Magnetization steps of spins 1 on a polyhedron of 13 triangles, 3 quadrilaterals and 3 pentagons

All 16 sites have spin s = 1. H = Σ J Sᵢ·Sⱼ over 33 bonds:
J = 1 on the path 1–2–…–16, 1–3, 1–9, 2–14, 3–5, 3–7, 3–8, 4–14, 6–10, 6–11, 6–15, 6–16, 9–11, 9–12, 9–13, 11–16, 12–14, 12–16, 14–16
Bound the lowest energy E(S) of each total spin. With M the total Sᶻ, which M are provably the ground state's in H − hM?

Bounds on E(S) are rounded outwards (lower ones down, upper ones up). Gaps, steps and percentages come from the printed numbers.

The polarized state has E(16) = 33×1 = 33. A magnon Σ uᵢS⁻ᵢ lowers this by ε if εuᵢ = Σⱼ J sⱼ(uᵢ − uⱼ). Here Σⱼ J sⱼ is 3 on {1,2,4,5,7,8,10,13,15}, 6 on {3,6,9,14} and 5 on {11,12,16}, which leads to ε(ε − 4)²(ε − 8)(ε² − 8ε + 8)(ε⁵ − 21ε⁴ + 165ε³ − 602ε² + 1019ε − 643)² = 0. The largest ε is 8. With each spin split into 2s spins 1/2, magnons are bosons whose hard cores and SᶻSᶻ repulsion (J > 0) only raise the energy, so E(16 − k) ≥ 33 − 8k, and ε is the saturation field. A mode with this ε has u = 1 on {1,2,4,5,7,8,10,11,12,13,15,16} and −3 on {3,6,9,14}.

For S = 8, split H − 4.2M into solvable pieces and their symmetry images, whose minima add up to a lower bound. S(A) sums the spins on the sites A, and a ⊗ b → c gives the sizes of two spins and of their sum. M′ is a piece's own M:
  0.2 S₁·S₂ − 0.4M′ is least at 1 ⊗ 1 → 1: 0.2×(−1) − 0.4×1 = −0.6; likewise S₄·S₅ and S₇·S₈
  0.2 S₁₀·S₁₁ − 0.4M′ is least at 1 ⊗ 1 → 1: 0.2×(−1) − 0.4×1 = −0.6; likewise S₁₂·S₁₃ and S₁₅·S₁₆
  0.2 S₃·S(1,2,4,5,7,8) is least at 1 ⊗ 6 → 5: 0.2×(−7) = −1.4
  0.4 S₆·S(5,7,10) − 1.2M′ is least at 1 ⊗ 3 → 2: 0.4×(−4) − 1.2×2 = −4 [6 images]
  0.2 S₆·S(5,7,10,11,15,16) is least at 1 ⊗ 6 → 5: 0.2×(−7) = −1.4; likewise S₉·S(1,8,10,11,12,13) and S₁₄·S(2,4,12,13,15,16)
  0.4 S(1,2,3)² − 1.4M′ is least at spin 1: 0.4×2 − 1.4×1 = −0.6; likewise S(3,4,5)² and S(3,7,8)²
  0.2 S(6,10,11)² − 0.7M′ is least at spin 1: 0.2×2 − 0.7×1 = −0.3; likewise S(6,15,16)², S(9,10,11)², S(9,12,13)², S(12,13,14)² and S(14,15,16)²
  0.2 S(6,11,16)² − 0.4M′ is least at spin 0: 0.2×0 − 0.4×0 = 0; likewise S(9,11,12)² and S(12,14,16)²
  0.3 S(11,12,16)² − 1.6M′ is least at spin 2: 0.3×6 − 1.6×2 = −1.4
Bonds in several pieces get their full J: 0.8 + 0.2 = 1 on 1–2, 1–3; 2×0.4 + 0.2 = 1 on 1–9, 6–10, 6–11, 10–11; 0.6 + 0.4 = 1 on 11–12 (and bonds equivalent by symmetry). The pieces' fields total 1.4 + 2×1.2 + 0.4 = 4.2 on 1, 2, 4, 5, 7, 8; 3×1.4 = 4.2 on 3; 2×1.2 + 2×0.7 + 0.4 = 4.2 on 6, 9, 10, 13, 14, 15; 1.6 + 2×0.7 + 3×0.4 = 4.2 on 11, 12, 16. Subtract the squares' s(s+1) terms, 19.8. The sum is −3×0.6 − 3×0.6 − 1.4 − 6×4 − 3×1.4 − 3×0.6 − 6×0.3 − 1.4 − 19.8 = −58, so at M = S, E(S) ≥ −58 + 4.2S.

A moment bound minimizes ⟨H⟩ requiring only ⟨O†O⟩ ≥ 0 for spin polynomials O of a given degree, and that S² acts as S(S+1) in the moments used. From degree 2 it also uses two facts about a sector's lowest state: ⟨[H, Sᵢ·Sⱼ×Sₖ]⟩ = 0, and ⟨[O, [H, O]]⟩ ≥ 0 for O = Σ c Sᵢ·Sⱼ. At S = 8 the sizes are 26 (<0.1 s) and 1302 (7 s) moments. Certified bounds on E(S), with the pieces retuned for each S:
S | multiplets | magnons ≥ | pieces ≥ | degree 1 ≥ | degree 2 ≥ | trial ≤
15 | 15 | 25.000 | 24.585 | −2.001 | 24.720 | 25.000
14 | 120 | 17.000 | 16.171 | −9.501 | 16.941 | 17.345
13 | 664 | 9.000 | 7.828 | −16.501 | 9.656 | 10.105
12 | 2820 | 1.000 | −0.425 | −23.001 | 2.871 | 3.348
11 | 9708 | −7.000 | −6.783 | −29.001 | −3.411 | −2.935
10 | 28,000 | −15.000 | −12.783 | −32.531 | −9.184 | −8.767
9 | 69,120 | −23.000 | −18.783 | −34.643 | −14.436 | −14.127
8 | 148,122 | −31.000 | −24.230 | −35.893 | −19.094 | −18.980
7 | 278,070 | −39.000 | −28.112 | −36.601 | −21.611 | −21.311
6 | 459,576 | −47.000 | −30.715 | −36.932 | −23.178 | −22.635
5 | 669,240 | −55.000 | −32.750 | −36.928 | −24.138 | −23.207
4 | 854,880 | −63.000 | −34.000 | −36.605 | −24.712 | −23.504
3 | 945,504 | −71.000 | −35.000 | −35.970 | −24.949 | −23.652
2 | 877,320 | −79.000 | −36.000 | −35.024 | −24.878 | −23.671
1 | 625,992 | −87.000 | −36.000 | −33.826 | −24.533 | −23.367
0 | 227,475 | −95.000 | −36.000 | −32.021 | −23.975 | −22.777

Relative to the spectrum's width, about 33 + 23.671 = 56.671, the worst gaps to the trial energies are 127% for magnons (at S = 0), 23% for pieces (at S = 0), 48% for degree 1 (at S = 15) and 2.3% for degree 2 (at S = 3).

M = S is lowest wherever its trial energy − hS is below the lower bound − hS′ of every other spin S′. That proves these steps below saturation:
  M = 7 between h = −21.311 + 23.178 = 1.867 and −19.094 + 21.311 = 2.217
  M = 8 between h = −18.98 + 21.611 = 2.631 and −14.436 + 18.98 = 4.544
The widest of these, at 1/2 of the full M, spans 24% of the saturation field. The table leaves M = 0, 1, 2, 3, 4, 5, 6, 9, 10, 11, 12, 13, 14 and 15 undecided.